Whole electrons as constraints: HSiP⁻ as the Si–P bond stretches, (5e, 5o)

The model geometry is Cs, with these bond lengths in Å: Si–P 2.10; Si–H 1.56. Angle: H–Si–P 102°. From there Si–P is set to r = 2.1, 4.2, 5.3 and 6.7 Å, the pieces moving rigidly. At each point H is the Coulomb Hamiltonian of 5 electrons in the 5 active orbitals of a ²A′ CASSCF/cc-pVDZ solution, with 13 inner orbitals (11 a′, 2 a″) kept full. This finite model is defined by its integrals in double precision, and its lower bounds say nothing about the continuum.

The active orbitals are rotated to diagonalize their Löwdin population on one side of the bond, A (Si and H), assigned to A if that exceeds ½, and made natural within each side. At 6.7 Å, A has orbitals 1 and 2 of these (Cs labels):
1 (a″): Si 3pπ
2 (a′): Si 3p
3 (a′): P 3p
4 (a″): P 3pπ
5 (a′): P 3p

E(r) is H's lowest doublet eigenvalue, in millihartree (mEh) from −630.245 hartree, and the stretching energy is E(6.7 Å) − E(2.1 Å). Do the density-matrix lower bounds share out fractions of an electron, and what does it buy to forbid that?

Energy bounds are rounded outwards (lower ones down, upper ones up). The gaps and percentages that follow come from the printed numbers, and are rounded up where marked ≤.

⟨H⟩ is linear in the one- and two-electron density matrices (the moments), so its minimum under conditions that every state obeys is a lower bound, here certified in interval arithmetic. The minimizing moments are called the optimum. With annihilators a, occupations n = a†a and their total N, ⟨B†B⟩ ≥ 0 for any linear combination B of monomials aa (D), a†a† (Q) or a†a (G). For aaa (T1) or a†aa (T2), the three-electron terms cancel in ⟨B†B + BB†⟩ ≥ 0. With S_z = S = 1/2, the sum rules are ⟨X(N↑ − 3)⟩ = ⟨X(N↓ − 2)⟩ = ⟨XS₊⟩ = 0 for X = 1 or a†a.

A count K, meaning a sum of occupations with integer coefficients, has integer eigenvalues, so ⟨(K − j)(K − j − 1)⟩ ≥ 0 for every whole j. This cut is linear in the moments. It says that if ⟨K⟩ has the fractional part f, then K's variance is at least f(1 − f), where G only asks for 0.

Full CI gives a numerically exact trial state Ψ, and a stretching energy of 95.805 mEh. Each lower bound below is followed by its gap to the trial energy, as a share of that. N_A counts the active electrons on A, and is listed by its mean and variance (rounded and uncertified). A ! marks a variance that no state could have.
r | E ≤ | N_A in Ψ | E ≥ by DQG | its N_A | E ≥ by DQG+T1+T2 | its N_A
2.1 Å | 0.248 | 1.662, 0.591 | −0.980 (1.3%) | 1.664, 0.575 | 0.210 (0.040%) | 1.662, 0.590
4.2 Å | 87.599 | 1.895, 0.102 | 78.84 (9.1%) | 1.759, 0.066 ! | 84.89 (2.8%) | 1.795, 0.079 !
5.3 Å | 94.670 | 1.988, 0.012 | 82.82 (12%) | 1.763, 0.007 ! | 88.46 (6.5%) | 1.757, 0.019 !
6.7 Å | 96.053 | 2.000, 0.000 | 80.33 (16%) | 1.741, 0.000 ! | 85.88 (11%) | 1.717, 0.010 !
So at 6.7 Å, DQG and DQG+T1+T2 share the charge between the sides as no state or mixture of states could.

At 6.7 Å, Ψ has the leading weights |11111⟩ 0.9998, |10211⟩ 0.0002 (digits are occupations), and the mean occupations 1.00, 1.00, 1.00, 1.00, 1.00. The DQG optimum has 0.87, 0.87, 1.01, 1.14, 1.11. A search over coefficients 0 and ±1 now adds, at first one at a time, cuts that are violated by over 0.001 (n with no arrow counts both spins). Each line describes the optimum under the cuts above it, only the first few are shown, and a sum marked ≈ was taken before rounding. From DQG, each line's cut is the best of up to six tried, except an opening one for N_A.

From DQG, where E ≥ 80.33:
K = N_A = n₁ + n₂ has the mean 0.872 + 0.869 ≈ 1.741 and, from its terms' variances and covariances, the variance 0.112 + 0.114 + 2(−0.113) ≈ 0.000, below 0.741×0.259 = 0.192 (in Ψ, 2.000 and 0.000). Imposing ⟨(K − 1)(K − 2)⟩ ≥ 0 gives E ≥ 96.046, with 99.96% of the gap closed.
K = n₁↓ + n₄ + n₅ − n₂ − n₃ has the mean 0.6667 and the variance 0.2211, below 0.6667×0.3333 = 0.2222 (in Ψ, 0.6667 and 0.2222). Imposing ⟨K(K − 1)⟩ ≥ 0 gains next to nothing.

From DQG+T1+T2, where E ≥ 85.88:
K = N_A = n₁ + n₂ has the mean 1.717 and the variance 0.010, below 0.717×0.283 = 0.203 (in Ψ, 2.000 and 0.000). Imposing ⟨(K − 1)(K − 2)⟩ ≥ 0 gives E ≥ 96.051, with 99.98% of the gap closed.

At 4.2 Å, the orbitals are 1 [Si 3pπ, a″], 2 [Si 3p, a′], 3 [P 3p, a′], 4 [P 3pπ, a″] and 5 [P 3p, a′], with the first 2 on A. Ψ has the leading weights |11111⟩ 0.887, |10211⟩ 0.104, |01121⟩ 0.0039, |12011⟩ 0.0037, and the mean occupations 1.00, 0.90, 1.10, 1.00, 1.00. The DQG optimum has 0.93, 0.83, 1.15, 1.08, 1.01.

From DQG, where E ≥ 78.84:
K = N_A = n₁ + n₂ has the mean 0.926 + 0.833 ≈ 1.759 and, from its terms' variances and covariances, the variance 0.069 + 0.142 + 2(−0.073) ≈ 0.066, below 0.759×0.241 = 0.183 (in Ψ, 1.895 and 0.102). Imposing ⟨(K − 1)(K − 2)⟩ ≥ 0 gives E ≥ 84.40, with 63% of the gap closed.
K = n₁↓ + n₄ + n₅ − n₂ − n₃ has the mean 0.654 and the variance 0.208, below 0.654×0.346 = 0.226 (in Ψ, 0.668 and 0.222). Imposing ⟨K(K − 1)⟩ ≥ 0 gains next to nothing.

From DQG+T1+T2, where E ≥ 84.89:
K = N_A = n₁ + n₂ has the mean 1.795 and the variance 0.079, below 0.795×0.205 = 0.163 (in Ψ, 1.895 and 0.102). Imposing ⟨(K − 1)(K − 2)⟩ ≥ 0 gives E ≥ 86.743, with 68% of the gap closed.

The lower bounds after up to 25 such cuts each (at most 12 a round), with the share of each gap that the cut for N_A alone closes, and that all of them close (– if the search found none violated by over 0.001, or there was no gap):
r | DQG and cuts | N_A alone | all cuts | DQG+T1+T2 and cuts | N_A alone | all cuts
2.1 Å | −0.980 (1.3%) | – | – | 0.210 (0.040%) | – | –
4.2 Å | 84.42 (3.3%) | 63% (E ≥ 84.40) | 64% | 86.743 (0.89%) | 68% (E ≥ 86.743) | 68%
5.3 Å | 94.304 (0.38%) | 97% (E ≥ 94.302) | 97% | 94.591 (0.082%) | 99% (E ≥ 94.591) | 99%
6.7 Å | 96.046 (0.0073%) | 99.96% (E ≥ 96.046) | 99.96% | 96.051 (≤ 0.0021%) | 99.98% (E ≥ 96.051) | 99.98%

At 6.7 Å, DQG with cuts (0.6 s, the whole search included) is tighter than DQG+T1+T2 without (0.6 s). In this orbital space the stretching energy is at least 80.33 − 0.248 = 80.082 mEh by DQG, and at least 96.051 − 0.248 = 95.803 by DQG+T1+T2 and cuts.